Two spin-½ fermions in a double well, in one dimension

Two spin-½ fermions (ħ = m = 1) move in the continuum on the whole line, in the potential v(x) = −4 exp(−(x + 1)²) − 4.5 exp(−(x − 1)²). They have the Gaussian repulsion w(r) = exp(−r²). E is the lowest singlet, and E′ the lowest triplet.

Bounds, including those on v and orbital energies, are rounded outwards (lower ones down, upper ones up). Tabulated gaps come from the printed numbers.

Cutting the line at ±5 with Neumann conditions can only lower E, and v ≥ −0.001 outside. With one or two particles out there, their repulsion dropped and the rest bounded as below, the energy is at least −3.565 − 0.001 = −3.566 or −2 × 0.001 = −0.002. So a lower bound for |x| < 5 holds on the whole line, up to −3.566.

Inside the cuts, orbitals 1 to 4 have energies of at least −3.565, −2.885, −1.456, −0.424. Dropping w gives E ≥ −2 × 3.565 = −7.130.

A preliminary trial state gives E ≤ −6.67. Bazley's inequality w ≥ P[P(w + c)⁻¹P]⁻¹P − c holds for any projection P and shift c > 0. If P keeps the orbital products with energy under the cutoff −6.67 + c, all others stay at or above −6.67, and a finite matrix gives the bound. For the orbitals (1,1) alone, ⟨w⟩ ≈ 0.543 would become 1/0.8836 − 0.7 ≈ 0.432 at c = 0.7. The cutoff −5.97 keeps (1,1) and (1,2), where 1/(w + 0.7) ≈ [[0.884, −0.123], [−0.123, 0.885]]. From unrounded entries and orbital energies, H becomes [[−6.6756, 0.1608], [0.1608, −5.9966]], which gives −6.712. The best trial state's main configurations in the first eight orbitals have these uncertified weights.
orbitals | energy | in that matrix's lowest state | in the best trial state
(1,1) | −2 × 3.565 = −7.130 | 0.9519 | 0.9121
(1,2) | −3.565 − 2.885 = −6.450 | 0.0481 | 0.0489
(2,2) | −2 × 2.885 = −5.770 | left out | 0.0313
(1,3) | −3.565 − 1.456 = −5.021 | left out | 0.0060
(3,3) | −2 × 1.456 = −2.912 | left out | 0.0006
(2,3) | −2.885 − 1.456 = −4.341 | left out | 0.0004
(2,4) | −2.885 − 0.424 = −3.309 | left out | 0.0002
all others | – | under 0.0005 | 0.0005

Rayleigh–Ritz with walls at ±5 gives upper bounds, and gaps are relative to w's effect, 0.453.
c | cutoff | Neumann states | lower | upper | gap
0.7 | −5.97 | 2 | −6.712 | −6.615 | 21%
3 | −3.67 | 6 | −6.6782 | −6.6723 | 1.3%
5 | −1.67 | 18 | −6.67685 | −6.67602 | 0.18%
10 | 3.33 | 60 | −6.676661 | −6.676629 | 0.0071%
30 | 23.33 | 230 | −6.6766554 | −6.6766541 | 0.00029%
So −6.6766554 ≤ E ≤ −6.6766541. Even without w, the enclosures of the orbital energies would leave a gap of 8.1×10⁻⁷. Removing one particle leaves one particle in [−3.56489, −3.56488], costing 3.1117641 to 3.1117754.

The same method encloses the other state.
state | bound without w (inside the cuts) | main orbitals and weight | lower | upper | minus E
lowest triplet | −6.450 | (1,2), over 99% | −6.3278167 | −6.3278150 | [0.3488374, 0.3488404]

Other repulsions give:
w | E | E′ − E
0.1 exp(−r²) | [−7.07624, −7.07623] | [0.64004, 0.64006]
0.25 exp(−r²) | [−6.99913, −6.99912] | [0.58229, 0.58231]
0.5 exp(−r²) | [−6.87967, −6.87966] | [0.49389, 0.49392]
1.5 exp(−r²) | [−6.51944, −6.51943] | [0.24456, 0.24458]